Flux 0 or π in the Hubbard model on the plaquette ladder

Spin-½ electrons move on an infinite one-dimensional lattice with sites A, B, C and D in each cell. Each cell's bonds, with the far end's cell offset in brackets, are of three types:
  α (in plaquettes): A–B, C–D, with t = 1
  β (in plaquettes): A–C, B–D, with t = 1
  γ (between plaquettes): B–A(1), D–C(1), with t = 0.5
Each site has three bonds.

  H = −Σ_bonds t T_ij + Σ_sites U d_i,

with T_ij = Σ_σ (c†_iσ c_jσ + h.c.), n_i = n_i↑ + n_i↓ and d_i = n_i↑ n_i↓. Here U = 5. In a second model t has the opposite sign on C–D and B–A(1), in every cell. Which has the lower ground-state energy per site e, at n = 1/4, 1/2, 3/4, 1 and 5/4 electrons per site?

Bounds are rounded outwards (lower ones down, upper ones up), and a tiny safety margin can shift even round values. Gaps come from the printed numbers.

Only the product of signs around a ring matters. The mean diagonal element of the k-th power of the matrix −t_ij sums closed walks of k steps. For k = 2 to 6 it is 2.25, 0, 10.5625, 0 and 54.515625 in the first model, and 2.25, 0, 5.5625, 0 and 14.765625 in the second, so rings of four sites tell them apart.

Lower bounds come from Anderson's argument. In a symmetry-averaged state equivalent terms have equal means, so one cell of H − μ Σ n_i has the same mean as any cluster operator h with the same total coefficient for each type of term. That mean is at least the lowest level of h over all particle numbers. All sites are equivalent. In the second model the symmetries may change signs of c, so within a type a hopping on a reversed bond counts with a minus sign. The coefficients are optimized on the sites A0 B0 D0 A1, and then on A0 B0 C0 D0 A1 B1 C1 D1, there with T_ij and S_i·S_j allowed on further pairs (S_i the spin at i), in 5 s a point. Sites are named by position, so B1 is site B of cell 1. Upper bounds are from matrix-product states of bond dimension up to 56. The gap between the two is given relative to the energy that the upper bound gains over uncorrelated sites, filled at random so as to minimize just the on-site terms.

For the first model at n = 3/4, with sites numbered from 1 as listed, the coefficients on four sites, at μ = 0.78, round to
  h = −2 T_12 − 2 T_23 − T_24 + 3.84 d_1 + 12.31 d_2 + 3.84 d_3 + 0.01 d_4 − 0.76 n_1 − 1.63 n_2 − 0.77 n_3 + 0.04 n_4.
With 0, 1, 2, … electrons the lowest levels are about 0.00, −4.20, −6.412, −6.413, −6.415, −6.03, −3.44, 2.07, 13.76. The proved minimum gives e ≥ [−6.4149 + 0.78 × 3]/4 ≥ −1.019.

The table's other lower bounds, including all those on 8 sites, come from separate certificates that are not shown. Unless stated otherwise, what follows uses the better lower bound in each row.
n | model | lower bound, 4 sites | lower bound, 8 sites | upper bound | uncorrelated sites | gap
1/4 | first | −0.626 | −0.588 | −0.555 | 0 | 5.9%
1/4 | second | −0.626 | −0.451 | −0.424 | 0 | 6.4%
1/2 | first | −1.061 | −0.889 | −0.864 | 0 | 2.9%
1/2 | second | −1.061 | −0.781 | −0.750 | 0 | 4.1%
3/4 | first | −1.019 | −0.791 | −0.741 | 0 | 6.7%
3/4 | second | −1.019 | −0.822 | −0.776 | 0 | 5.9%
1 | first | −0.686 | −0.506 | −0.487 | 0 | 3.9%
1 | second | −0.686 | −0.623 | −0.611 | 0 | 2.0%
5/4 | first | 0.231 | 0.459 | 0.509 | 1.250 | 6.7%
5/4 | second | 0.231 | 0.428 | 0.474 | 1.250 | 5.9%

The second energy minus the first lies, at
  n = 1/4: between −0.451 + 0.555 = 0.104 and −0.424 + 0.588 = 0.164, so the first model is lower.
  n = 1/2: between −0.781 + 0.864 = 0.083 and −0.750 + 0.889 = 0.139, so the first model is lower.
  n = 3/4: between −0.822 + 0.741 = −0.081 and −0.776 + 0.791 = 0.015, so these bounds do not decide. The trial energies differ by −0.035.
  n = 1: between −0.623 + 0.487 = −0.136 and −0.611 + 0.506 = −0.105, so the second model is lower.
  n = 5/4: between 0.428 − 0.509 = −0.081 and 0.474 − 0.459 = 0.015, so these bounds do not decide. The trial energies differ by −0.035.
The 4-site bound has no ring in it, so it cannot tell the models apart. By continuity the two energies cross between n = 1/2 and 1.